The order of the low levels of HeH₄⁴⁺ (centred square, R = 2 bohr)

Two electrons move in the continuum around fixed nuclei: H(1), H(2), H(3) and H(4) go round a square, at a distance R from He at its centre, where R = 2. In atomic units Ĥ = h₁ + h₂ + 1/r₁₂, with h = −∇²/2 − 2/r_He − 1/r_H(1) − 1/r_H(2) − 1/r_H(3) − 1/r_H(4). Energies omit the nuclear repulsion, 4·2/2 + 4·1/2.828 + 2·1/4 ≈ 5.914. The point group is D4h, with He at (0, 0, 0) and H(1) at (2.00, 0, 0) and the others placed by symmetry. Levels are numbered 1¹A₁g, 2¹A₁g, … in each sector. How much of their order can be proved?

Bounds are rounded outwards (lower ones down, upper ones up). Gaps come from the printed numbers.

The states of h below −0.84 are counted by the eigenvalues above 1 of its Birman–Schwinger kernel. Expanding that in 1925 Sturmians, with a bound on the rest, shows that eigenvalue number 29 is at most 0.986, so there are only 28: 5×a₁g + 5×eu + 3×a₂u + 2×b₁g + 2×b₂g + 2×eg + b₂u + b₁u. Gaussian orbitals |i⟩ approximate those, and a₂u + 2×a₁g + eu + b₂g + eg more allow for correlation. Bounds on their residuals prove h ≥ Σ eᵢ|i⟩⟨i| − 0.84(1 − P), where P projects on all 36. These are the main ones used below, with their radius about the centre of charge, their mean inverse distance from each kind of centre (which shows where they sit) and their e:

orbital | √⟨r²⟩ | ⟨1/r_He⟩ | ⟨1/r_H(1)⟩ | e
1a₁g | 0.867 | 2.00 | 0.50 | −4.008
1eu | 1.91 | 0.64 | 0.56 | −2.512
2a₁g | 2.16 | 0.78 | 0.54 | −2.317
1a₂u | 1.86 | 0.69 | 0.42 | −2.100
1b₁g | 2.3 | 0.49 | 0.60 | −2.074
1b₂g | 2.6 | 0.46 | 0.42 | −1.619
3a₁g | 2.6 | 0.48 | 0.38 | −1.496
1eg | 2.7 | 0.44 | 0.38 | −1.491
2eu | 3.0 | 0.52 | 0.41 | −1.409

Without repulsion a configuration has its bare energy, the sum of its e. A state with an electron outside P is only known to lie above −4.008 − 0.84 = −4.848, a ceiling on every bound from these orbitals. Bazley's projection restores part of the repulsion: by Cauchy–Schwarz, 1/r₁₂ is at least the operator that is (Q r₁₂ Q)⁻¹ on a set Q of configurations and 0 elsewhere, so that replacement lowers every level. Here Q holds all 1296 products, and the true Ĥ in the same space gives upper bounds (17 s). Each gap is relative to the level's distance below the one-electron ion at −4.005.

level | leading configuration (uncertified) | its bare energy | lower | upper | gap
1¹A₁g | (1a₁g)² 93% | −4.008 − 4.008 = −8.016 | −6.989 | −6.905 | 2.9%
1³Eu | 1a₁g 1eu 98% | −4.008 − 2.512 = −6.520 | −6.001 | −5.982 | 0.96%
1¹Eu | 1a₁g 1eu 95% | −4.008 − 2.512 = −6.520 | −5.932 | −5.897 | 1.8%
1³A₁g | 1a₁g 2a₁g 98% | −4.008 − 2.317 = −6.325 | −5.842 | −5.824 | 0.99%
2¹A₁g | 1a₁g 2a₁g 87% | −4.008 − 2.317 = −6.325 | −5.714 | −5.649 | 4.0%
1³B₁g | 1a₁g 1b₁g 98% | −4.008 − 2.074 = −6.082 | −5.635 | −5.605 | 1.9%
1¹B₁g | 1a₁g 1b₁g 97% | −4.008 − 2.074 = −6.082 | −5.631 | −5.595 | 2.3%
1³A₂u | 1a₁g 1a₂u 96% | −4.008 − 2.100 = −6.108 | −5.569 | −5.553 | 1.0%
1¹A₂u | 1a₁g 1a₂u 92% | −4.008 − 2.100 = −6.108 | −5.502 | −5.474 | 1.9%
1³B₂g | 1a₁g 1b₂g 96% | −4.008 − 1.619 = −5.627 | −5.214 | −5.200 | 1.2%
1¹B₂g | 1a₁g 1b₂g 95% | −4.008 − 1.619 = −5.627 | −5.210 | −5.196 | 1.2%
2³A₁g | 1a₁g 3a₁g 94% | −4.008 − 1.496 = −5.504 | −5.105 | −5.082 | 2.1%
1³Eg | 1a₁g 1eg 96% | −4.008 − 1.491 = −5.499 | −5.101 | −5.088 | 1.2%
3¹A₁g | 1a₁g 3a₁g 90% | −4.008 − 1.496 = −5.504 | −5.100 | −5.073 | 2.5%
1¹Eg | 1a₁g 1eg 95% | −4.008 − 1.491 = −5.499 | −5.098 | −5.084 | 1.3%
2³Eu | 1a₁g 2eu 82% | −4.008 − 1.409 = −5.417 | −5.029 | −5.007 | 2.2%
2¹Eu | 1a₁g 2eu 65% | −4.008 − 1.409 = −5.417 | −5.000 | −4.959 | 4.3%

The same calculation puts every other level at −4.943 or above, so exactly 6·1 + 3·2 + 5·3 + 3·6 = 45 states lie lower, counting each level's spin and spatial degeneracy. The proved order is 1¹A₁g < 1³Eu < 1¹Eu < 1³A₁g < 2¹A₁g < {1³B₁g, 1¹B₁g} < 1³A₂u < 1¹A₂u < {1³B₂g, 1¹B₂g} < {2³A₁g, 1³Eg, 3¹A₁g, 1¹Eg} < 2³Eu < 2¹Eu, with overlapping enclosures in braces. Repulsion puts 1¹B₁g below 1¹A₂u, although 1a₁g 1b₁g starts 0.026 above 1a₁g 1a₂u.

Separate Temple–Lehmann bounds with correlated Gaussians narrow 1¹A₁g to [−6.914570, −6.9145556], 1³Eu to [−5.9842835, −5.9842568], 1¹Eu to [−5.9027199, −5.9026907] and 2¹A₁g to [−5.660039, −5.659952].

Where one configuration makes up at least half of both a triplet and a singlet of the same symmetry, the best of these enclosures test Hund's rule. The means are those of the pure configuration in each spin:

configuration | levels | ⟨r₁₂⟩ | ⟨1/r₁₂⟩ | singlet − triplet | lower level
1a₁g 1eu | 1³Eu, 1¹Eu | 2.07, 1.85 | 0.556, 0.679 | [0.0815369, 0.0815928] | triplet
1a₁g 2a₁g | 1³A₁g, 2¹A₁g | 2.21, 2.13 | 0.511, 0.697 | [0.163961, 0.182048] | triplet
1a₁g 1b₁g | 1³B₁g, 1¹B₁g | 2.33, 2.31 | 0.480, 0.502 | [−0.026, 0.040] | undecided
1a₁g 1a₂u | 1³A₂u, 1¹A₂u | 2.00, 1.80 | 0.586, 0.718 | [0.051, 0.095] | triplet
1a₁g 1b₂g | 1³B₂g, 1¹B₂g | 2.56, 2.55 | 0.447, 0.463 | [−0.010, 0.018] | undecided
1a₁g 3a₁g | 2³A₁g, 3¹A₁g | 2.60, 2.59 | 0.442, 0.468 | [−0.018, 0.032] | undecided
1a₁g 1eg | 1³Eg, 1¹Eg | 2.65, 2.64 | 0.433, 0.446 | [−0.010, 0.017] | undecided
1a₁g 2eu | 2³Eu, 2¹Eu | 2.86, 2.79 | 0.450, 0.534 | [0.007, 0.070] | triplet